Dicke model of 5 + 10 qubits with a diamagnetic term and a direct dipole coupling

Qubits with Pauli matrices X, Y, Z form groups of N = 5 and 10, and Σₛ sums over group s. They couple to an untruncated mode through q = a + a† and yₛ = ΣₛXᵢ/√Nₛ. In units of a's quantum,
H = a†a + 0.75Σ₁Zᵢ + Σ₂Zᵢ + 0.1q² + 0.25qy₁ + 0.6qy₂ − 0.25y₂².
Enclose the ground energy E over all spin sectors, and ⟨q²⟩.

Bounds are rounded outwards (lower ones down, upper ones up), and product states' energies are rounded up. Gaps come from the printed numbers.

With |A|² = A†A, a†a = |a − a†|²/4 + q²/4 − 1/2, so the commuting coordinates x = (q, y₁, y₂) have the potential xᵀKx/4, with K = [1.4, 0.5, 1.2; 0.5, 0, 0; 1.2, 0, −1]. The qubits' splittings are Δ = 1.5, 2. If each group were an oscillator (Holstein–Primakoff), the squared frequencies would be the eigenvalues of diag(1, 1.5, 2)(K + diag(0, 1.5, 2)), so z³ − 5.65z² + 7.195z + 0.93 = 0 and z ≈ −0.118, 2.22, 3.55. A negative root means that ⟨X⟩ = 0 is unstable at large N, so there is no estimate. A product state with ⟨X⟩ = 0.115, 0.252, and each mode in its best Gaussian state, gives E ≤ −13.913. Ritz's method on 2046 permutation-symmetric states about ⟨X⟩ = 0 gives E ≤ −14.203, a gain of C ≈ 0.290.

From below, subtract |A|²/4 for one operator A on each mode and each qubit, as if the ground state were a Gaussian in x.
For a: A = (a − a†) + 0.9q + 0.23y₁ + 0.56y₂. Its commutator leaves (0.9 − 1)/2 = −0.05.
For a qubit of group 1: A = −icY + 1.25(X − y₁/√5) + (0.28q + 1.22y₁ − 0.06y₂)/√5. Its own X has the weight 1.25 + (1.22 − 1.25)/5 = 1.244, so c = 1.5/1.244 ≈ 1.2058 makes the commutator supply 0.75Z. In the sum over the group, Σ(X − y/√N)² = N − y² and its cross terms cancel, so the group costs 5(c² + 1.25²)/4 ≤ 3.771.
For a qubit of group 2: A = −icY + 1.53(X − y₂/√10) + (0.71q − 0.06y₁ + y₂)/√10. Its own X has the weight 1.53 + (1 − 1.53)/10 = 1.477, so c = 2/1.477 ≈ 1.3541, and the cost is 10(c² + 1.53²)/4 ≤ 10.437.
Let W's rows be the linear forms in x that end each A. What is left of K is
K + diag(0, 1.25², 1.53²) − WᵀW = [0.0075, −0.006, 0.0028; −0.006, 0.0176, 0.0044; 0.0028, 0.0044, 0.0237].
That is positive semidefinite, with the nonzero pivots 0.0075, 0.013, 0.019, so E ≥ −0.05 − 3.771 − 10.437 = −14.258.

With more digits, and with parts of W left out:
restriction | lower bound | gap/C | time
no x in the mode's A (adiabatic) | −14.539 | 1.2 | 10 ms
W diagonal | −15.317 | 3.8 | 10 ms
no q in the qubits' A | −14.479 | 0.95 | 10 ms
no y in the mode's A | −14.389 | 0.64 | 20 ms
no restriction | −14.231 | 0.097 | 20 ms

Re-optimized squares give H + 0.05q² ≥ −14.136 and H − 0.05q² ≥ −14.383. Subtracting E ≤ −14.203 and dividing shows 1.34 ≤ ⟨q²⟩ ≤ 3.6 in the ground state, where a's vacuum has 1.

With one thing changed, and C taken afresh in each row:
change | product state's ⟨X⟩ | its energy | oscillator estimate | E | gap/C
mode–qubit couplings × 0.25 | 0, 0 | −13.90839 | −13.96314 | [−13.95488, −13.95460] | 0.0061
× 0.5 | 0, 0 | −13.90839 | −14.00254 | [−13.99030, −13.98947] | 0.010
× 0.75 | 0, 0 | −13.9083 | −14.0893 | [−14.0628, −14.0591] | 0.025
× 1.5 | 0.691, 0.848 | −16.185 | unstable | [−16.500, −16.256] | 3.4
× 2 | 0.89, 0.946 | −22.138 | unstable | [−22.380, −22.168] | 7.1
each N × 4 | 0.161, 0.356 | −55.251 | unstable | [−55.632, −55.567] | 0.21
each N × 20 | 0.17, 0.378 | −275.761 | unstable | [−276.161, −275.995] | 0.71